23 particles with the Gaussian core exp(−4r²) in a periodic 2D cell

23 identical classical particles lie in a periodic cell of area 23, which is a 1 : 3 rectangle. They and their images interact by v(r) = exp(−4r²). Enclose e₀, the least value of the energy per particle e.

Bounds, including those on the frustration, are rounded outwards (lower ones down, upper ones up). Gaps come from the printed bounds.

The edges are 2.769, 8.307, and the wave exp(2πik·x) with indices (n₁ n₂) has k² = q/69, where q = 9n₁² + n₂². Take Ewald's split v = s + w with s = v and w = 0, as this Gaussian is narrow, and let a hat denote the Fourier transform. Then e = b + ½ Σ s(r) + ½ Σ m ŵ(k). The first sum is over a particle's partners and images, averaged over particles, and the second over k ≠ 0, with m = |Σ exp(2πik·x)|²/529. The constant is b = [ŵ(0) − w(0)]/2 = 0. Both sums are nonnegative, so e₀ ≥ 0.

A Bravais lattice fits if its reciprocal basis has integer indices with determinant ±23. The best found are:
basis | q | first three r (partners) | ½ Σ s | e, at most
(1 8) (3 1) | 73, 82 | 1.029 (2), 1.09 (2), 1.11 (2) | 0.030394 | 0.03040
(2 −5) (1 9) | 61, 90 | 0.94 (2), 1.142 (2), 1.186 (2) | 0.03817 | 0.03817
(1 7) (3 −2) | 58, 85 | 0.917 (2), 1.11 (2), 1.302 (2) | 0.0431 | 0.0431
(2 −3) (1 10) | 45, 109 | 0.808 (2), 1.257 (2), 1.373 (2) | 0.07603 | 0.0761
None of 304 numerical descents beats the first.

Following Delsarte and Yudin, move a function g(x) = Σ g_k cos(2πk·x)/23 from the first sum to the second. Both stay nonnegative if g lies below s summed over images and g_k ≥ −ŵ(k), and the bound rises by [g₀ − g(0)]/2. Linear programs find g, and Taylor bounds on boxes prove the inequality. Gaps are relative to the 0.0304 between b and the upper bound. The relaxed (dual) optimum can give an unused wave an impossible m ≤ −0.002, and the first with k² < 5.5 is named.
q up to | waves | lower bound | gap | violated | seconds
18 | 22 | 0.0055 | 82% | m(1 4) = −0.72 | 0.1
45 | 52 | 0.02585 | 15% | m(0 7) = −0.54 | 0.2
73 | 76 | 0.02958 | 2.7% | m(3 1) = −0.066 | 0.3
153 | 164 | 0.02999 | 1.3% | m(2 11) = −0.29 | 0.8
229 | 240 | 0.03017 | 0.76% | m(2 14) = −0.049 | 1.7
346 | 368 | 0.03018 | 0.72% | m(4 15) = −0.12 | 0.9
So 0.03018 ≤ e₀ ≤ 0.03040.

Some waves of the best certificate, with m averaged over those related by symmetry (uncertified; 0 means zero within the solvers' tolerance):
indices | number | q | k | g_k | m, relaxed | m, trial
(0 1) | 2 | 1 | 0.120 | 0.256 | 0 | 0
(0 2) | 2 | 4 | 0.241 | 0.220 | 0 | 0
(0 3) | 2 | 9 | 0.361 | 0.168 | 0 | 0
(0 7) | 2 | 49 | 0.843 | 0.0115 | 0 | 0
(2 4) | 4 | 52 | 0.868 | 0.00620 | 0 | 0
(1 7) | 4 | 58 | 0.917 | 0.00371 | 0 | 0
(2 5) | 4 | 61 | 0.940 | 0.0019 | 0 | 0
(0 8) | 2 | 64 | 0.963 | 0.0024 | 0 | 0
(2 6) | 4 | 72 | 1.022 | 0 | 0.18 | 0
(1 8) | 4 | 73 | 1.029 | 0 | 0.36 | 0.50
(0 9) | 2 | 81 | 1.083 | 0 | 0.038 | 0
(3 0) | 2 | 81 | 1.083 | 1.1×10⁻⁵ | 0 | 0
(3 1) | 4 | 82 | 1.090 | 0 | 0.22 | 0.50
(2 7) | 4 | 85 | 1.110 | 0 | 0.34 | 0.50
(3 2) | 4 | 85 | 1.110 | 0 | 0.28 | 0
(1 9) | 4 | 90 | 1.142 | 0 | 0.12 | 0
(3 3) | 4 | 90 | 1.142 | 9.4×10⁻⁵ | 0 | 0
(3 4) | 4 | 97 | 1.186 | 0.00034 | 0 | 0
(0 10) | 2 | 100 | 1.204 | 0.00027 | 0 | 0
(2 8) | 4 | 100 | 1.204 | 0.00082 | 0 | 0
Over all waves, and from unrounded values, the trial's ½ Σ (ŵ + g_k) m is under 1% of the gap, and its pairs' s − g is the rest.

The infinite triangular crystal has e = 0.029597. This cell provably frustrates it, by between 0.00058 and 0.00081 per particle.